Three-index conditions on a few orbitals: sulfur dichloride (SCl₂) with Cl1–S–Cl2 at 180°, (14e, 9o)

The model geometry is C2v, with these bond lengths in Å: each S–Cl 2.04. Angle: Cl1–S–Cl2 104°. From there the angle Cl1–S–Cl2 is set to 180°. H is the Coulomb Hamiltonian of 14 electrons in the 9 natural orbitals of a ¹A₁ CASSCF/def2-SVP solution, with 18 inner orbitals (9 a₁, 1 a₂, 2 b₁, 6 b₂) kept full. This finite model is defined by its integrals in double precision, and its lower bounds say nothing about the continuum.

Orbitals (C2v labels; main atomic weights):
1 (b₂): σ(S–Cl); Cl 3p 62%, S 3p 37%
2 (a₁), 3 (b₁): π(S–Cl); Cl 3p 62%, S 3p 38%
4 (a₂), 5 (b₂): nonbonding π; Cl 3p 99%
6 (a₁): σ*(S–Cl); Cl 3p 74%, S 3s 20%
7 (a₁), 8 (b₁): π*(S–Cl); S 3p 62%, Cl 3p 38%
9 (b₂): σ*(S–Cl); S 3p 55%, Cl 3p 36%

The determinant Φ with occupations |222222200⟩ lies at −1315.9279 hartree. E is H's lowest singlet eigenvalue, in millihartree (mEh) from there, and −E will be called the correlation energy. On which orbitals must T1 and T2′ be imposed to mend the DQG lower bound?

Energy bounds are rounded outwards (lower ones down, upper ones up). The gaps and percentages that follow come from the printed numbers.

⟨H⟩ is linear in the one- and two-electron density matrices (the moments), so its minimum under conditions that every state obeys is a lower bound, here certified in interval arithmetic. The minimizing moments are called the optimum. With annihilators a, occupations n = a†a and their total N, ⟨B†B⟩ ≥ 0 for any linear combination B of monomials aa (D), a†a† (Q) or a†a (G). For aaa (T1) or a†aa (T2), the three-electron terms cancel in ⟨B†B + BB†⟩ ≥ 0. T2′ is ⟨B†B + CC†⟩ ≥ 0, where C is of type a†aa and B adds single annihilators to it. The moments are spin-invariant, and obey the sum rules ⟨X(N − 14)⟩ = ⟨XS_z⟩ = 0 for X = 1 or a†a.

Full CI (151 ¹A₁ functions) gives a state Ψ with the leading weights |222222200⟩ 0.457, |222222020⟩ 0.457, |222121211⟩ 0.013, |222211121⟩ 0.013, |220222220⟩ 0.0095, |202222220⟩ 0.0095 and occupations 1.982, 1.972, 1.972, 1.970, 1.970, 1.949, 1.057, 1.057, 0.069. With such a weight, Φ may lie well above the Hartree–Fock determinant, which would make relative gaps look smaller. Another singlet has practically the same energy, so an optimum may resemble a mixture of states more than Ψ. Ψ proves E ≤ −78.774 and is numerically exact, so a lower bound's gap to that is its own slack. DQG gives E ≥ −82.21 in 0.6 s, a gap of 3.436 mEh, or 4.4% of the correlation energy.

Restricted to k orbitals, T1 and T2′ are matrices with one row for each operator, or k(2k² − k + 1) spin-adapted rows. The DQG optimum, with (uncertified) occupations 1.979, 1.968, 1.968, 1.968, 1.968, 1.942, 1.067, 1.067, 0.074, violates them by over 10⁻⁵ on 0 of the 36 pairs, 3 of the 84 triples and 16 of the 126 quadruples of orbitals. An eigenvalue is the least value of a condition's mean square over B with coefficients of norm 1. Each line below adds the conditions on one of the most violated sets to DQG, or on all sets of a size at once, as separate matrices.
orbitals | rows | lowest eigenvalue | E ≥ | DQG gap closed
{1,6,9} | 48 | −0.0016 | −82.04 | 4.9%
{2,6,9} | 48 | −0.00020 | −82.21 | 0%
{3,6,9} | 48 | −0.00020 | −82.21 | 0%
{1,4,6,9} | 116 | −0.0017 | −82.03 | 5.2%
{1,5,6,9} | 116 | −0.0017 | −82.03 | 5.2%
{1,2,6,9} | 116 | −0.0017 | −82.03 | 5.2%
{1,3,6,9} | 116 | −0.0017 | −82.03 | 5.2%
all pairs | 504 | – | −82.21 | 0%
all triples | 4032 | – | −82.04 | 4.9%

Now grow the best of those quadruples, 1 [σ(S–Cl)], 4 [nonbonding π] and 6, 9 [σ*(S–Cl)], by adding each time the orbital that exposes the lowest eigenvalue. The DQG optimum violates T2′ on the set. Take B₁ = a†₁↓a₆↑a₁↑ and B₂ = a†₉↓a₉↑a₆↑ (braces are anticommutators).
rounded mean of | Ψ | DQG
{B₁†, B₁} = n₁↑(1−n₁↓)n₆↑ + (1−n₁↑)n₁↓(1−n₆↑) = n₁↓ − n₁↑n₁↓ + n₁↑n₆↑ − n₁↓n₆↑ | 0.0053 | 0.0053
{B₂†, B₂} = n₆↑n₉↑(1−n₉↓) + (1−n₆↑)(1−n₉↑)n₉↓ | 0.0055 | 0.0010
{B₁†, B₂} = −[n₆↑ + (1−n₆↑)]a†₁↑a†₉↓a₉↑a₁↓ = −a†₁↑a†₉↓a₉↑a₁↓ | 0.0051 | 0.0039
In the last column the cross term's size exceeds the Cauchy–Schwarz limit √(0.0053×0.0010) = 0.0023. For B = B₁ − 2B₂, ⟨B†B + BB†⟩ = 0.0053 + 4×0.0010 − 4×0.0039 = −0.0063, against 0.0069 in Ψ. With 116 rows on {1,4,6,9} (0.8 s), E ≥ −82.03: 5.2% of the DQG gap is closed.

Adding orbital 2, 3, 5, 7 or 8 would expose an eigenvalue of −0.00032, −0.00068, −0.00028, −0.00023 or −0.00076, so 8 [π*(S–Cl)] is next. The previous optimum violates T2′ on the enlarged set. Take B₁ = a†₈↓a₆↑a₁↑, B₂ = a†₄↓a₉↑a₁↑ and B₃ = a†₈↓a₉↑a₆↑.
rounded mean of | Ψ | optimum
{B₁†, B₁} = n₁↑n₆↑(1−n₈↓) + (1−n₁↑)(1−n₆↑)n₈↓ = n₈↓ + n₁↑n₆↑ − n₁↑n₈↓ − n₆↑n₈↓ | 0.46204 | 0.45699
{B₂†, B₂} = n₁↑(1−n₄↓)n₉↑ + (1−n₁↑)n₄↓(1−n₉↑) | 0.00483 | 0.00424
{B₃†, B₃} = n₆↑(1−n₈↓)n₉↑ + (1−n₆↑)n₈↓(1−n₉↑) | 0.00260 | 0.00164
{B₁†, B₂} = −[n₁↑ + (1−n₁↑)]a†₄↓a†₆↑a₉↑a₈↓ = −a†₄↓a†₆↑a₉↑a₈↓ | 0.04105 | 0.04219
{B₁†, B₃} = −[n₆↑(1−n₈↓) − (1−n₆↑)n₈↓]a†₁↑a₉↑ = −(n₆↑ − n₈↓)a†₁↑a₉↑ | 0.00268 | 0.00255
{B₂†, B₃} = [n₉↑ + (1−n₉↑)]a†₁↑a†₈↓a₆↑a₄↓ = a†₁↑a†₈↓a₆↑a₄↓ | 0.00151 | 0.00144
For B = B₁ − 10B₂ + 6B₃, the last column gives ⟨B†B + BB†⟩ = 0.45699 + 100×0.00424 + 36×0.00164 − 20×0.04219 + 12×0.00255 − 120×0.00144 = −0.04597, against 0.06860 in Ψ. With 230 rows on {1,4,6,8,9} (0.9 s), E ≥ −81.99: 6.4% of the DQG gap is closed.

Adding orbital 2, 3, 5 or 7 would expose an eigenvalue of −0.00023, −0.00064, −0.00021 or −0.00095, so 7 [π*(S–Cl)] is next. With 402 rows on {1,4,6,7,8,9} (1.2 s), E ≥ −81.80: 12% of the DQG gap is closed.

Adding orbital 2, 3 or 5 would expose an eigenvalue of −0.0025, −0.0025 or −0.0016, so 3 [π(S–Cl)] is next. The previous optimum violates T2′ on the enlarged set. Take B₁ = a†₉↓a₄↑a₁↑, B₂ = a†₈↓a₆↑a₁↑, B₃ = a†₃↓a₆↑a₁↑ and B₄ = a†₄↓a₉↑a₁↑.
rounded mean of | Ψ | optimum
{B₁†, B₁} = n₁↑n₄↑(1−n₉↓) + (1−n₁↑)(1−n₄↑)n₉↓ = n₉↓ + n₁↑n₄↑ − n₁↑n₉↓ − n₄↑n₉↓ | 0.95093 | 0.94909
{B₂†, B₂} = n₁↑n₆↑(1−n₈↓) + (1−n₁↑)(1−n₆↑)n₈↓ | 0.46204 | 0.45356
{B₃†, B₃} = n₁↑(1−n₃↓)n₆↑ + (1−n₁↑)n₃↓(1−n₆↑) | 0.01131 | 0.01373
{B₄†, B₄} = n₁↑(1−n₄↓)n₉↑ + (1−n₁↑)n₄↓(1−n₉↑) | 0.00483 | 0.00468
{B₁†, B₂} = −[n₁↑ + (1−n₁↑)]a†₄↑a†₈↓a₉↓a₆↑ = −a†₄↑a†₈↓a₉↓a₆↑ | 0.00036 | 0.00052
{B₁†, B₃} = [n₁↑ + (1−n₁↑)]a†₃↓a†₄↑a₉↓a₆↑ = a†₃↓a†₄↑a₉↓a₆↑ | −0.00029 | −0.00053
{B₁†, B₄} = −[n₁↑ + (1−n₁↑)]a†₄↑a†₄↓a₉↓a₉↑ = −a†₄↑a†₄↓a₉↓a₉↑ | 0.00883 | 0.01687
{B₂†, B₃} = −[n₁↑n₆↑ − (1−n₁↑)(1−n₆↑)]a†₃↓a₈↓ = (1 − n₁↑ − n₆↑)a†₃↓a₈↓ | −0.00271 | −0.00391
{B₂†, B₄} = −[n₁↑ + (1−n₁↑)]a†₄↓a†₆↑a₉↑a₈↓ = −a†₄↓a†₆↑a₉↑a₈↓ | 0.04105 | 0.04149
{B₃†, B₄} = −[n₁↑ + (1−n₁↑)]a†₄↓a†₆↑a₉↑a₃↓ = −a†₄↓a†₆↑a₉↑a₃↓ | −0.00328 | −0.00399
For B = B₁ + 3B₂ − 9B₃ − 34B₄, the last column gives ⟨B†B + BB†⟩ = 0.94909 + 9×0.45356 + 81×0.01373 + 1156×0.00468 + 6×0.00052 + 18×0.00053 − 68×0.01687 + 54×0.00391 − 204×0.04149 − 612×0.00399 = −0.27586, against 0.78060 in Ψ. With 644 rows on {1,3,4,6,7,8,9} (2.0 s), E ≥ −81.61: 17% of the DQG gap is closed.

Adding orbital 2 or 5 would expose an eigenvalue of −0.0039 or −0.0020, so 2 [π(S–Cl)] is next. The previous optimum violates T2′ on the enlarged set. Take B₁ = a†₉↓a₆↑a₂↑, B₂ = a†₂↓a₆↑a₁↑ and B₃ = a†₇↓a₉↑a₆↑.
rounded mean of | Ψ | optimum
{B₁†, B₁} = n₂↑n₆↑(1−n₉↓) + (1−n₂↑)(1−n₆↑)n₉↓ = n₉↓ + n₂↑n₆↑ − n₂↑n₉↓ − n₆↑n₉↓ | 0.93898 | 0.93592
{B₂†, B₂} = n₁↑(1−n₂↓)n₆↑ + (1−n₁↑)n₂↓(1−n₆↑) | 0.01131 | 0.01383
{B₃†, B₃} = n₆↑(1−n₇↓)n₉↑ + (1−n₆↑)n₇↓(1−n₉↑) | 0.00260 | 0.00192
{B₁†, B₂} = −[n₆↑ + (1−n₆↑)]a†₂↑a†₂↓a₉↓a₁↑ = −a†₂↑a†₂↓a₉↓a₁↑ | 0.00003 | 0.00006
{B₁†, B₃} = [n₆↑ + (1−n₆↑)]a†₂↑a†₇↓a₉↓a₉↑ = a†₂↑a†₇↓a₉↓a₉↑ | −0.00290 | −0.01426
{B₂†, B₃} = −[n₆↑ + (1−n₆↑)]a†₁↑a†₇↓a₉↑a₂↓ = −a†₁↑a†₇↓a₉↑a₂↓ | −0.00440 | −0.00506
For B = B₁ + 16B₂ + 44B₃, the last column gives ⟨B†B + BB†⟩ = 0.93592 + 256×0.01383 + 1936×0.00192 + 32×0.00006 − 88×0.01426 − 1408×0.00506 = −0.18392, against 2.41850 in Ψ. With 968 rows on {1,2,3,4,6,7,8,9} (4.5 s), E ≥ −80.83: 40% of the DQG gap is closed.

Orbital 5 [nonbonding π] comes last. The previous optimum violates T2′ on the enlarged set. Take B₁ = a†₅↓a₆↑a₁↑, B₂ = a†₇↓a₉↑a₁↑ and B₃ = a†₂↓a₉↑a₁↑.
rounded mean of | Ψ | optimum
{B₁†, B₁} = n₁↑(1−n₅↓)n₆↑ + (1−n₁↑)n₅↓(1−n₆↑) = n₅↓ − n₁↑n₅↓ + n₁↑n₆↑ − n₅↓n₆↑ | 0.00974 | 0.01106
{B₂†, B₂} = n₁↑(1−n₇↓)n₉↑ + (1−n₁↑)n₇↓(1−n₉↑) | 0.00739 | 0.00827
{B₃†, B₃} = n₁↑(1−n₂↓)n₉↑ + (1−n₁↑)n₂↓(1−n₉↑) | 0.00108 | 0.00172
{B₁†, B₂} = [n₁↑ + (1−n₁↑)]a†₆↑a†₇↓a₉↑a₅↓ = a†₆↑a†₇↓a₉↑a₅↓ | 0.00807 | 0.00942
{B₁†, B₃} = −[n₁↑ + (1−n₁↑)]a†₂↓a†₆↑a₉↑a₅↓ = −a†₂↓a†₆↑a₉↑a₅↓ | 0.00282 | 0.00334
{B₂†, B₃} = −[n₁↑n₉↑ − (1−n₁↑)(1−n₉↑)]a†₂↓a₇↓ = (1 − n₁↑ − n₉↑)a†₂↓a₇↓ | 0.00240 | 0.00184
For B = B₁ − B₂ − B₃, the last column gives ⟨B†B + BB†⟩ = 0.01106 + 0.00827 + 0.00172 − 2×0.00942 − 2×0.00334 + 2×0.00184 = −0.00079, against 0.00123 in Ψ. With 1,386 rows on {1,2,3,4,5,6,7,8,9} (7.6 s), E ≥ −79.107: 90% of the DQG gap is closed, and 0.333 mEh (0.42% of the correlation energy) is left.

Leaving one orbital out loses part of the full gain, from DQG to T1 and T2′ on all orbitals:
orbital | occupation in Ψ | E ≥ | share of the full gain lost
1 [σ(S–Cl)] | 1.982 | −81.93 | 91%
2 [π(S–Cl)] | 1.972 | −81.24 | 69%
3 [π(S–Cl)] | 1.972 | −81.24 | 69%
4 [nonbonding π] | 1.970 | −80.83 | 56%
5 [nonbonding π] | 1.970 | −80.83 | 56%
6 [σ*(S–Cl)] | 1.949 | −81.31 | 71%
7 [π*(S–Cl)] | 1.057 | −81.49 | 77%
8 [π*(S–Cl)] | 1.057 | −81.49 | 77%
9 [σ*(S–Cl)] | 0.069 | −82.10 | 96%